A strict-correlation bound on the ground state of six electrons hopping on 11 sites in a row

A finite lattice model has six spin-polarized electrons, at most one per site. The sites are at A 0, B 1, C 2, D 3, E 4, F 5, G 6, H 7, J 8, K 9, L 10. The softened Coulomb pair energy 120/√(r² + 2) is rounded to w = 69, 49, 36, 28, 23, 19, 17, 15, 13, 12 at distances r = 1, 2, 3, 4, 5, 6, 7, 8, 9, 10. A uniform field, adding 14 per unit of the first coordinate, gives the rounded site energies v = A 0, B 14, C 28, D 42, E 56, F 70, G 84, H 98, J 112, K 126, L 140. With n_i counting the particles on site i, the Hamiltonian is Ĥ = T + Σ v_i n_i + W, where W is the total repulsion and T hops with amplitude −t = −30 along the bonds AB, BC, CD, DE, EF, FG, GH, HJ, JK, KL. E₀ is its lowest eigenvalue.

Bounds are rounded outwards (lower ones down, upper ones up). Gaps come from the printed numbers.

The pair energies are
   B  C  D  E  F  G  H  J  K  L
A 69 49 36 28 23 19 17 15 13 12
B    69 49 36 28 23 19 17 15 13
C       69 49 36 28 23 19 17 15
D          69 49 36 28 23 19 17
E             69 49 36 28 23 19
F                69 49 36 28 23
G                   69 49 36 28
H                      69 49 36
J                         69 49
K                            69

Upper bounds. Without hopping, the best configuration (list of occupied sites) is ABCEHL, with repulsion 490 and site energy 336, so E₀ ≤ 826. A trial vector from diagonalizing 462 states gives E₀ ≤ 676.90, with ⟨n⟩ = A 0.99, B 0.83, C 0.47, D 0.62, E 0.42, F 0.54, G 0.34, H 0.52, J 0.32, K 0.45, L 0.51 (rounding makes them total 6.01). Gaps are relative to the 149.10 that hopping gains.

Lower bounds. For any potential u, Ĥ = (T + Σ (v_i + u_i) n_i) + (W − Σ u_i n_i). The first part describes free fermions, and is at least the sum of its lowest filled levels, which are rounded down here. The second is classical, and is at least its minimum over the 462 configurations.
1. Take u = 0. The filled levels sum to −32.78 − 3.52 + 19.23 + 38.28 + 54.83 + 70.00 = 146.04. The classical minimum is 452, at ABEGKL. So E₀ ≥ 598.04 (gap 53%).
2. Take u = −v, which leaves bare hopping. The filled levels sum to −57.96 − 51.97 − 42.43 − 30.00 − 15.53 + 0.00 = −197.89. The classical minimum is 490 + 336 = 826, at ABCEHL. So E₀ ≥ 628.11 (gap 33%).
3. Take the mean field of the trial occupations, Σ_{j≠i} w_ij ⟨n_j⟩, rounded and shifted: u = (23, 62, 95, 80, 89, 71, 77, 52, 56, 29, 0). The filled levels sum to 7.91 + 68.03 + 89.84 + 102.31 + 111.48 + 127.03 = 506.60. The classical minimum is 491 − 379 = 112, at BCEGJL. So E₀ ≥ 618.60 (gap 39%).
4. Maximize over u, which is Kohn–Sham theory with the strictly correlated functional, and round: u = (56, 91, 103, 96, 88, 74, 67, 56, 47, 23, 0). The filled levels sum to 39.47 + 84.20 + 95.89 + 103.56 + 116.58 + 132.19 = 571.89. The classical minimum is 547 − 452 = 95, at ABCEGJ (tied with 9 others). So E₀ ≥ 666.89 (gap 6.7%).

Before u is rounded, mixtures of the free ground states and of the classical minima share one density, A 0.98, B 0.79, C 0.47, D 0.57, E 0.43, F 0.54, G 0.39, H 0.48, J 0.36, K 0.46, L 0.52 (uncertified; rounding makes them total 5.99). The determinant of the filled levels is itself a trial state, with energy at most 678.8. The gap of 10.01 has two sources: the trial vector lies 1.41 above step 4's sum of levels and 8.60 above its classical minimum. Eight of the vector's likeliest configurations are
configuration | repulsion W | Σu | W − Σu above its minimum | probability
ABDFHL | 468 | 373 | 0 | 0.065
ABDFHK | 491 | 396 | 0 | 0.063
ABDFJL | 459 | 364 | 0 | 0.041
ABDEHK | 506 | 410 | 1 | 0.033
ABDEHL | 484 | 387 | 2 | 0.032
ABCFHL | 481 | 380 | 6 | 0.031
ABCFHK | 504 | 403 | 6 | 0.030
ABCEHK | 512 | 417 | 0 | 0.028

Changing the hopping, with u optimized anew and each gap relative to that hopping's gain:
t | E₀ ≥, with u = 0 | E₀ ≥, best u | E₀ ≤ | gap
1 | 661.9 | 824.28 | 825.01 | 74%
5 | 660.2 | 805.84 | 811.20 | 36%
15 | 645.9 | 752.79 | 761.16 | 13%
30 | 598.0 | 666.89 | 676.90 | 6.7%
50 | 496.9 | 544.61 | 557.29 | 4.7%
100 | 190.1 | 226.48 | 242.72 | 2.8%